Casimir bounds for a Heisenberg magnet in a field on a graph of six sites and seven bonds

Site i has spin sᵢ and spin vector Sᵢ (ħ = 1). Enclose the lowest eigenvalue E₀ of
  H = 2S₁·S₂ + 2S₂·S₃ + 5S₃·S₄ + 5S₃·S₅ + 2S₃·S₆ + S₄·S₆ + S₅·S₆ − 11Σᵢ Sᵢᶻ, with spin 1/2 on sites 1, 2, 3 and 6; 1 on sites 4 and 5

Bounds are rounded outwards (lower ones down, upper ones up). Percentages come from the rounded numbers as printed.

Giving each term its own lowest eigenvalue, E₀ ≥ −121/2. Larger blocks can do better, and the addition of angular momenta solves some of them.

If the spins of two groups of sites add up to p ≥ q, the scalar product of their spin vectors is at least −q(p + 1). Two groups of sites whose spins add up to p and q have, at total spin S, a scalar product of at least [S(S+1) − p(p+1) − q(q+1)]/2. When a block's field μ equals one of its allowed values of S, S(S+1)/2 − μS is least there. Allowing single bonds to take shares of the field, write H as the sum of the left sides in
  (4/3)(−S₄·S₆) ≥ −2/3
  4(−S₅·S₆) ≥ −2
  9(−S₁ᶻ) ≥ −9/2
  9(−S₂ᶻ) ≥ −9/2
  2[S₁·S₂ − (S₁ + S₂)ᶻ] ≥ 2[(2 − 2·(3/4))/2 − 1] = −3/2
  2S₂·S₃ ≥ −2·(1/2)·(3/2) = −3/2
  5[S₃·S₄ − (3/2)(S₃ + S₄)ᶻ] ≥ 5[(15/4 − 3/4 − 2)/2 − 9/4] = −35/4
  (8/3)S₃·S₅ ≥ −(8/3)·(1/2)·2 = −8/3
  (7/3)[S₃·S₅ − (3/2)(S₃ + S₅)ᶻ] ≥ (7/3)[(15/4 − 3/4 − 2)/2 − 9/4] = −49/12
  2S₃·S₆ ≥ −3/2
  (7/3)[S₄·S₆ − (3/2)(S₄ + S₆)ᶻ] ≥ (7/3)[(15/4 − 2 − 3/4)/2 − 9/4] = −49/12
  5[S₅·S₆ − (3/2)(S₅ + S₆)ᶻ] ≥ 5[(15/4 − 2 − 3/4)/2 − 9/4] = −35/4
The shared terms add up: −4/3 + 7/3 = 1 for S₄·S₆; −4 + 5 = 1 for S₅·S₆; −9 − 2 = −11 for S₁ᶻ, S₂ᶻ; −5·(3/2) − (7/3)·(3/2) = −11 for S₃ᶻ, S₄ᶻ; 8/3 + 7/3 = 5 for S₃·S₅; −(7/3)·(3/2) − 5·(3/2) = −11 for S₅ᶻ, S₆ᶻ. So E₀ ≥ −89/2 = −44.5.

Allowing stars (a site with some of its neighbours), write H as the sum of the left sides in
  9(−S₁ᶻ) ≥ −9/2
  (16/5)(−S₂ᶻ) ≥ −8/5
  (11/5)(−S₆ᶻ) ≥ −11/10
  2[S₁·S₂ − (S₁ + S₂)ᶻ] ≥ −3/2
  S₄·S₆ − (3/2)(S₄ + S₆)ᶻ ≥ (15/4 − 2 − 3/4)/2 − 9/4 = −7/4
  S₅·S₆ − (3/2)(S₅ + S₆)ᶻ ≥ −7/4
  (38/25)S₃·(S₄ + S₅) ≥ −(38/25)·(1/2)·3 = −57/25
  (52/25)[S₃·(S₄ + S₅) − (5/2)(S₃ + S₄ + S₅)ᶻ] ≥ (52/25)[(35/4 − 3/4 − 6)/2 − 25/4] = −273/25
  (3/5)[S₃·(S₂ + S₄ + S₆) − (5/2)(S₂ + S₃ + S₄ + S₆)ᶻ] ≥ (3/5)[(35/4 − 3/4 − 6)/2 − 25/4] = −63/20
  (3/5)[S₃·(S₂ + S₅ + S₆) − (5/2)(S₂ + S₃ + S₅ + S₆)ᶻ] ≥ −63/20
  (4/5)[S₃·(S₂ + S₄ + S₅ + S₆) − (7/2)(S₂ + S₃ + S₄ + S₅ + S₆)ᶻ] ≥ (4/5)[(63/4 − 3/4 − 12)/2 − 49/4] = −43/5
Here −9 − 2 = −11 for S₁ᶻ; −16/5 − 2 − (3/5)·(5/2) − (3/5)·(5/2) − (4/5)·(7/2) = −11 for S₂ᶻ; −11/5 − 1·(3/2) − 1·(3/2) − (3/5)·(5/2) − (3/5)·(5/2) − (4/5)·(7/2) = −11 for S₆ᶻ; −1·(3/2) − (52/25)·(5/2) − (3/5)·(5/2) − (4/5)·(7/2) = −11 for S₄ᶻ, S₅ᶻ; 38/25 + 52/25 + 3/5 + 4/5 = 5 for S₃·S₄, S₃·S₅; −(52/25)·(5/2) − (3/5)·(5/2) − (3/5)·(5/2) − (4/5)·(7/2) = −11 for S₃ᶻ; 3/5 + 3/5 + 4/5 = 2 for S₂·S₃, S₃·S₆. So E₀ ≥ −403/10 = −40.3.

Over all pairs of a group with total spin S, Σ Sᵢ·Sⱼ = [S(S+1) − Σ sᵢ(sᵢ+1)]/2. Allowing fully connected groups, write H as the sum of the left sides in
  9(−S₁ᶻ) ≥ −9/2
  (17/7)(−S₂ᶻ) ≥ −17/14
  (25/7)(−S₆ᶻ) ≥ −25/14
  2[S₁·S₂ − (S₁ + S₂)ᶻ] ≥ −3/2
  (4/7)[S₄·S₆ − (3/2)(S₄ + S₆)ᶻ] ≥ (4/7)[(15/4 − 2 − 3/4)/2 − 9/4] = −1
  (4/7)[S₅·S₆ − (3/2)(S₅ + S₆)ᶻ] ≥ −1
  (52/35)S₃·(S₄ + S₅) ≥ −(52/35)·(1/2)·3 = −78/35
  (38/35)[S₃·(S₄ + S₅) − (5/2)(S₃ + S₄ + S₅)ᶻ] ≥ (38/35)[(35/4 − 3/4 − 6)/2 − 25/4] = −57/10
  (6/7)[S₃·(S₂ + S₄ + S₅) − 3(S₂ + S₃ + S₄ + S₅)ᶻ] ≥ (6/7)[(12 − 3/4 − 35/4)/2 − 9] = −93/14
  (8/7)[S₃·(S₂ + S₄ + S₅ + S₆) − (7/2)(S₂ + S₃ + S₄ + S₅ + S₆)ᶻ] ≥ (8/7)[(63/4 − 3/4 − 12)/2 − 49/4] = −86/7
  (3/7)[S₃·S₄ + S₃·S₆ + S₄·S₆ − 2(S₃ + S₄ + S₆)ᶻ] ≥ (3/7)[(6 − 2·(3/4) − 2)/2 − 4] = −33/28
  (3/7)[S₃·S₅ + S₃·S₆ + S₅·S₆ − 2(S₃ + S₅ + S₆)ᶻ] ≥ −33/28
Here −9 − 2 = −11 for S₁ᶻ; −17/7 − 2 − (6/7)·3 − (8/7)·(7/2) = −11 for S₂ᶻ; −25/7 − (4/7)·(3/2) − (4/7)·(3/2) − (8/7)·(7/2) − (3/7)·2 − (3/7)·2 = −11 for S₆ᶻ; 4/7 + 3/7 = 1 for S₄·S₆, S₅·S₆; −(4/7)·(3/2) − (38/35)·(5/2) − (6/7)·3 − (8/7)·(7/2) − (3/7)·2 = −11 for S₄ᶻ, S₅ᶻ; 52/35 + 38/35 + 6/7 + 8/7 + 3/7 = 5 for S₃·S₄, S₃·S₅; −(38/35)·(5/2) − (6/7)·3 − (8/7)·(7/2) − (3/7)·2 − (3/7)·2 = −11 for S₃ᶻ; 6/7 + 8/7 = 2 for S₂·S₃; 8/7 + 3/7 + 3/7 = 2 for S₃·S₆. So E₀ ≥ −563/14 ≥ −40.2143. Allowing bipartite blocks (two groups with every bond between them) gains nothing.

For an upper bound, take the state with
  S₄ + S₅ (spin 2) and S₃ coupled to spin 3/2 up, with scalar product −3/2 and ⟨S₃ᶻ⟩ = −3/10, ⟨S₄ᶻ⟩ = ⟨S₅ᶻ⟩ = 9/10
  S₁ᶻ = S₂ᶻ = S₆ᶻ = 1/2
In a group of sites at its largest spin p, Sᵢ acts as sᵢ/p times the group's spin, and an inner bond gives sᵢsⱼ. The moments follow from a rule: if spins p and q are coupled to total spin S with Sᶻ = S, the first has the mean z component [S(S+1) + p(p+1) − q(q+1)]/(2S + 2). A bond between separate factors of the state gives ⟨Sᵢᶻ⟩⟨Sⱼᶻ⟩. This gives ⟨H⟩ = 2·(1/2)·(1/2) + 2·(1/2)·(−3/10) + 5·(−3/4) + 5·(−3/4) + 2·(−3/10)·(1/2) + (9/10)·(1/2) + (9/10)·(1/2) − 11·3 = −397/10 = −39.7.

Hence −40.2143 ≤ E₀ ≤ −39.7, a gap of 1.3% of the trial energy's depth below the spectrum's mean (at 0). Numerically (uncertified) E₀ ≈ −39.8183, so the lower bound has 77% of the slack.